The order of the low levels of two electrons on charges 3/2, 3/2 and 1/2 (equilateral triangle, R = 2.5 bohr)

Two electrons move in the continuum around fixed point charges: X(1), X(2) and X(3) form an equilateral triangle of side R, where R = 2.5. In atomic units Ĥ = h₁ + h₂ + 1/r₁₂, with h = −∇²/2 − (3/2)/r_X(1) − (3/2)/r_X(2) − (1/2)/r_X(3). Energies omit the Coulomb energy among the centres, 2·(3/4)/2.5 + (9/4)/2.5 = 1.5. The point group is C2v, with X(1) at (0, 1.25, −0.31), X(2) at (0, −1.25, −0.31) and X(3) at (0, 0, 1.86). Levels are numbered 1¹A₁, 2¹A₁, … in each sector. How much of their order can be proved?

Bounds are rounded outwards (lower ones down, upper ones up). Gaps come from the printed numbers.

The states of h below −0.296 are counted by the eigenvalues above 1 of its Birman–Schwinger kernel. Expanding that in 1518 Sturmians, with a bound on the rest, shows that eigenvalue number 30 is at most 0.967, so there are only 29: 12×a₁ + 7×b₂ + 7×b₁ + 3×a₂. Gaussian orbitals |i⟩ approximate those, and 4×a₁ + 2×b₂ + a₂ + b₁ more allow for correlation. Bounds on their residuals prove h ≥ Σ eᵢ|i⟩⟨i| − 0.296(1 − P), where P projects on all 37. These are the main ones used below, with their radius about the centre of charge, their mean inverse distance from each kind of centre (which shows where they sit) and their e:

orbital | √⟨r²⟩ | ⟨1/r_X(1)⟩ | ⟨1/r_X(3)⟩ | e
1a₁ | 1.51 | 0.94 | 0.44 | −2.0590
1b₂ | 1.72 | 1.02 | 0.40 | −1.7695
2a₁ | 2.29 | 0.47 | 0.76 | −1.1136
1b₁ | 2.45 | 0.46 | 0.38 | −0.9884
3a₁ | 3.2 | 0.43 | 0.31 | −0.8170
4a₁ | 2.9 | 0.48 | 0.34 | −0.8063
2b₂ | 3.4 | 0.38 | 0.38 | −0.7138
1a₂ | 3.4 | 0.37 | 0.29 | −0.6616
3b₂ | 3.9 | 0.37 | 0.25 | −0.6607

Without repulsion a configuration has its bare energy, the sum of its e. A state with an electron outside P is only known to lie above −2.0590 − 0.296 = −2.3550, a ceiling on every bound from these orbitals. Bazley's projection restores part of the repulsion: by Cauchy–Schwarz, 1/r₁₂ is at least the operator that is (Q r₁₂ Q)⁻¹ on a set Q of configurations and 0 elsewhere, so that replacement lowers every level. Here Q holds all 1369 products, and the true Ĥ in the same space gives upper bounds (17 s). Each gap is relative to the level's distance below the one-electron ion at −2.058.

level | leading configuration (uncertified) | its bare energy | lower | upper | gap
1¹A₁ | (1a₁)² 86% | −2.0590 − 2.0590 = −4.1180 | −3.557 | −3.541 | 1.1%
1³B₂ | 1a₁ 1b₂ 99% | −2.0590 − 1.7695 = −3.8285 | −3.429 | −3.422 | 0.51%
1¹B₂ | 1a₁ 1b₂ 90% | −2.0590 − 1.7695 = −3.8285 | −3.046 | −2.987 | 6.4%
2¹A₁ | (1b₂)² 69% | −1.7695 − 1.7695 = −3.5390 | −2.911 | −2.871 | 4.9%
1³A₁ | 1a₁ 2a₁ 96% | −2.0590 − 1.1136 = −3.1726 | −2.790 | −2.782 | 1.1%
3¹A₁ | 1a₁ 2a₁ 78% | −2.0590 − 1.1136 = −3.1726 | −2.727 | −2.703 | 3.7%
1³B₁ | 1a₁ 1b₁ 94% | −2.0590 − 0.9884 = −3.0474 | −2.670 | −2.663 | 1.2%
1¹B₁ | 1a₁ 1b₁ 88% | −2.0590 − 0.9884 = −3.0474 | −2.628 | −2.614 | 2.5%
2³A₁ | 1a₁ 3a₁ 69% | −2.0590 − 0.8170 = −2.8760 | −2.572 | −2.566 | 1.2%
4¹A₁ | 1a₁ 3a₁ 60% | −2.0590 − 0.8170 = −2.8760 | −2.544 | −2.532 | 2.5%
2¹B₂ | 1b₂ 2a₁ 53% | −1.7695 − 1.1136 = −2.8831 | −2.531 | −2.525 | 1.3%
2³B₂ | 1b₂ 2a₁ 67% | −1.7695 − 1.1136 = −2.8831 | −2.520 | −2.512 | 1.8%
3³A₁ | 1a₁ 4a₁ 62% | −2.0590 − 0.8063 = −2.8653 | −2.502 | −2.487 | 3.5%
3³B₂ | 1a₁ 2b₂ 38% | −2.0590 − 0.7138 = −2.7728 | −2.480 | −2.473 | 1.7%
5¹A₁ | 1a₁ 4a₁ 44% | −2.0590 − 0.8063 = −2.8653 | −2.462 | −2.434 | 7.4%
3¹B₂ | 1a₁ 3b₂ 59% | −2.0590 − 0.6607 = −2.7197 | −2.460 | −2.447 | 3.3%
1¹A₂ | 1a₁ 1a₂ 61% | −2.0590 − 0.6616 = −2.7206 | −2.454 | −2.447 | 1.8%
1³A₂ | 1a₁ 1a₂ 66% | −2.0590 − 0.6616 = −2.7206 | −2.441 | −2.432 | 2.4%
4³B₂ | 1a₁ 3b₂ 52% | −2.0590 − 0.6607 = −2.7197 | −2.425 | −2.415 | 2.8%

The same calculation puts every other level at −2.399 or above, so exactly 10·1 + 9·3 = 37 states lie lower, counting each level's spin and spatial degeneracy. The proved order is 1¹A₁ < 1³B₂ < 1¹B₂ < 2¹A₁ < 1³A₁ < 3¹A₁ < 1³B₁ < 1¹B₁ < 2³A₁ < 4¹A₁ < 2¹B₂ < 2³B₂ < 3³A₁ < 3³B₂ < {5¹A₁, 3¹B₂, 1¹A₂, 1³A₂} < 4³B₂, with chains of overlapping enclosures in braces. Within braces, 3¹B₂ and 1¹A₂ lie below 1³A₂.

Separate Temple–Lehmann bounds with correlated Gaussians narrow 1¹A₁ to [−3.54363576, −3.54363042], 1³B₂ to [−3.42304224, −3.42304010], 1¹B₂ to [−2.9964760, −2.9964574], 2¹A₁ to [−2.87731, −2.87717] and 3¹A₁ to [−2.70909, −2.70870].

Where one configuration makes up at least half of both a triplet and a singlet of the same symmetry, the best of these enclosures test Hund's rule. The means are those of the pure configuration in each spin:

configuration | levels | ⟨r₁₂⟩ | ⟨1/r₁₂⟩ | singlet − triplet | lower level
1a₁ 1b₂ | 1³B₂, 1¹B₂ | 2.66, 1.40 | 0.416, 0.967 | [0.42656410, 0.42658484] | triplet
1a₁ 2a₁ | 1³A₁, 3¹A₁ | 2.78, 2.49 | 0.414, 0.513 | [0.07291, 0.08130] | triplet
1a₁ 1b₁ | 1³B₁, 1¹B₁ | 2.81, 2.53 | 0.414, 0.505 | [0.035, 0.056] | triplet
1a₁ 3a₁ | 2³A₁, 4¹A₁ | 3.28, 3.21 | 0.355, 0.415 | [0.022, 0.040] | triplet
1b₂ 2a₁ | 2³B₂, 2¹B₂ | 2.79, 2.73 | 0.412, 0.462 | [−0.019, −0.005] | singlet
1a₁ 1a₂ | 1³A₂, 1¹A₂ | 3.44, 3.40 | 0.347, 0.377 | [−0.022, −0.006] | singlet
1a₁ 3b₂ | 4³B₂, 3¹B₂ | 3.77, 3.75 | 0.319, 0.353 | [−0.045, −0.022] | singlet